Casimir bounds for a Heisenberg magnet on a graph of nine sites and ten bonds

Site i has spin sᵢ and spin vector Sᵢ (ħ = 1). Enclose the lowest eigenvalue E₀ of
  (a) H = S₁·S₂ + S₁·S₃ + S₂·S₄ + S₃·S₄ + S₃·S₅ + S₄·S₆ + S₅·S₆ + S₆·S₇ + S₇·S₈ + S₈·S₉, with all spins 1
  (b) H = S₁·S₂ + 5S₁·S₃ + 5S₂·S₄ + 3S₃·S₄ + 5S₃·S₅ + 3S₄·S₆ + S₅·S₆ + 3S₆·S₇ + S₇·S₈ + S₈·S₉, with all spins 1/2
  (c) H = S₁·S₂ + 4S₁·S₃ + 4S₂·S₄ + 4S₃·S₄ + 4S₃·S₅ + 3S₄·S₆ + 3S₅·S₆ + S₆·S₇ + 3S₇·S₈ + S₈·S₉, with all spins 1/2

Bounds are rounded outwards (lower ones down, upper ones up). Percentages come from the rounded numbers as printed.

(a) Giving each term its own lowest eigenvalue, E₀ ≥ −20. Larger blocks can do better, and the addition of angular momenta solves some of them.

If the spins of two groups of sites add up to p ≥ q, the scalar product of their spin vectors is at least −q(p + 1). Allowing stars (a site with some of its neighbours), write H as the sum of the left sides in
  S₂·(S₁ + S₄) ≥ −1·3 = −3
  S₃·(S₁ + S₄ + S₅) ≥ −1·4 = −4
  S₆·(S₄ + S₅ + S₇) ≥ −4
  S₈·(S₇ + S₉) ≥ −3
So E₀ ≥ −14. Allowing bipartite blocks (two groups with every bond between them) gains nothing.

For an upper bound, take the state with
  S₁ + S₄ + S₅ (spin 3) and S₂ + S₃ + S₆ (spin 3) coupled to spin 0, with scalar product −12
  S₇ + S₉ (spin 2) and S₈ coupled to spin 1 up, with scalar product −3 and ⟨S₇ᶻ⟩ = ⟨S₉ᶻ⟩ = 3/4, ⟨S₈ᶻ⟩ = −1/2
In a group of sites at its largest spin p, Sᵢ acts as sᵢ/p times the group's spin, and an inner bond gives sᵢsⱼ. The moments follow from a rule: if spins p and q are coupled to total spin S with Sᶻ = S, the first has the mean z component [S(S+1) + p(p+1) − q(q+1)]/(2S + 2). A bond between separate factors of the state gives ⟨Sᵢᶻ⟩⟨Sⱼᶻ⟩. This gives ⟨H⟩ = −4/3 − 4/3 − 4/3 − 4/3 − 4/3 − 4/3 − 4/3 − 3/2 − 3/2 = −37/3 ≤ −12.3333.

Hence −14 ≤ E₀ ≤ −12.3333, a gap of 14% of the trial energy's depth below the spectrum's mean (at 0). Numerically (uncertified) E₀ ≈ −13.4709, so the upper bound has 68% of the slack.

(b) Term by term, E₀ ≥ −21.

Allowing stars, write H as the sum of the left sides in
  2S₂·S₄ ≥ −2·(1/2)·(3/2) = −3/2
  2S₆·S₇ ≥ −3/2
  S₂·(S₁ + S₄) ≥ −(1/2)·2 = −1
  2S₃·(S₁ + S₅) ≥ −2·(1/2)·2 = −2
  3S₃·(S₁ + S₄ + S₅) ≥ −3·(1/2)·(5/2) = −15/4
  2S₄·(S₂ + S₆) ≥ −2
  S₆·(S₄ + S₅ + S₇) ≥ −(1/2)·(5/2) = −5/4
  S₈·(S₇ + S₉) ≥ −1
The shared terms add up: 2 + 1 + 2 = 5 for S₂·S₄; 2 + 1 = 3 for S₆·S₇, S₄·S₆; 2 + 3 = 5 for S₁·S₃, S₃·S₅. So E₀ ≥ −14. Allowing bipartite blocks gains nothing.

For an upper bound, take −3a + 3b − c, where a = (1,3)(2,4)(6,7)(8,9), b = (2,4)(3,5)(6,7)(8,9), c = (1,2)(3,4)(6,7)(8,9) are products of singlets (↑↓ − ↓↑)/√2, with the free spin up. Between two of them, Sᵢ·Sⱼ is −3/4 or 3/4 times the overlap if their bonds link i to j in an odd or even number of steps, and otherwise 0. So
  ⟨a|H|a⟩ = (3/4)(−5 − 5 − 3 − 1) = −21/2
  ⟨a|b⟩ = −1/2, ⟨a|H|b⟩ = (−3/8)(−5 − 5 − 5 − 3 − 1) = 57/8
  ⟨a|c⟩ = 1/2, ⟨a|H|c⟩ = (3/8)(−1 − 5 − 5 − 3 − 3 − 1) = −27/4
  ⟨b|H|b⟩ = (3/4)(−5 − 5 − 3 − 1) = −21/2
  ⟨b|c⟩ = −1/4, ⟨b|H|c⟩ = (−3/16)(−1 − 5 − 5 − 3 − 5 − 3 − 1) = 69/16
  ⟨c|H|c⟩ = (3/4)(−1 − 3 − 3 − 1) = −6
and ⟨H⟩ = [9·(−21/2) − 18·(57/8) + 6·(−27/4) + 9·(−21/2) − 6·(69/16) − 6]/[9 − 18·(−1/2) + 6·(1/2) + 9 − 6·(−1/4) + 1] = −3117/260 ≤ −11.9884.

Hence −14 ≤ E₀ ≤ −11.9884, a gap of 17% of the trial energy's depth below the spectrum's mean (at 0). Numerically E₀ ≈ −12.4904, so the lower bound has 75% of the slack.

(c) Term by term, E₀ ≥ −21.

Allowing stars, write H as the sum of the left sides in
  2S₁·S₃ ≥ −3/2
  S₂·S₄ ≥ −(1/2)·(3/2) = −3/4
  2S₇·S₈ ≥ −3/2
  S₂·(S₁ + S₄) ≥ −1
  2S₃·(S₁ + S₄ + S₅) ≥ −2·(1/2)·(5/2) = −5/2
  2S₄·(S₂ + S₃ + S₆) ≥ −5/2
  2S₅·(S₃ + S₆) ≥ −2
  S₆·(S₄ + S₅ + S₇) ≥ −5/4
  S₈·(S₇ + S₉) ≥ −1
Here 2 + 2 = 4 for S₁·S₃, S₃·S₄, S₃·S₅; 1 + 1 + 2 = 4 for S₂·S₄; 2 + 1 = 3 for S₇·S₈, S₄·S₆, S₅·S₆. So E₀ ≥ −14. Allowing bipartite blocks gains nothing.

For an upper bound, take 2a + 4b + 2c − d, where a = (1,2)(3,4)(5,6)(7,8), b = (1,3)(2,4)(5,6)(7,8), c = (1,2)(3,5)(4,6)(7,8), d = (1,6)(2,4)(3,5)(7,8). So
  ⟨a|H|a⟩ = (3/4)(−1 − 4 − 3 − 3) = −33/4
  ⟨a|b⟩ = 1/2, ⟨a|H|b⟩ = (3/8)(−1 − 4 − 4 − 4 − 3 − 3) = −57/8
  ⟨a|c⟩ = 1/2, ⟨a|H|c⟩ = (3/8)(−1 − 4 − 4 − 3 − 3 − 3) = −27/4
  ⟨a|d⟩ = −1/4, ⟨a|H|d⟩ = (−3/16)(−1 − 4 − 4 − 4 − 4 − 3 − 3 − 3) = 39/8
  ⟨b|H|b⟩ = (3/4)(−4 − 4 − 3 − 3) = −21/2
  ⟨b|c⟩ = 1/4, ⟨b|H|c⟩ = (3/16)(−1 − 4 − 4 − 4 − 4 − 3 − 3 − 3) = −39/8
  ⟨b|d⟩ = −1/2, ⟨b|H|d⟩ = (−3/8)(−4 − 4 − 4 − 3 − 3) = 27/4
  ⟨c|H|c⟩ = (3/4)(−1 − 4 − 3 − 3) = −33/4
  ⟨c|d⟩ = −1/2, ⟨c|H|d⟩ = (−3/8)(−1 − 4 − 4 − 3 − 3) = 45/8
  ⟨d|H|d⟩ = (3/4)(−4 − 4 − 3) = −33/4
and ⟨H⟩ = [4·(−33/4) + 16·(−57/8) + 8·(−27/4) − 4·(39/8) + 16·(−21/2) + 16·(−39/8) − 8·(27/4) + 4·(−33/4) − 4·(45/8) − 33/4]/[4 + 16·(1/2) + 8·(1/2) − 4·(−1/4) + 16 + 16·(1/4) − 8·(−1/2) + 4 − 4·(−1/2) + 1] = −779/64 ≤ −12.1718.

Hence −14 ≤ E₀ ≤ −12.1718, a gap of 15% of the trial energy's depth below the spectrum's mean (at 0). Numerically E₀ ≈ −12.4811, so the lower bound has 83% of the slack.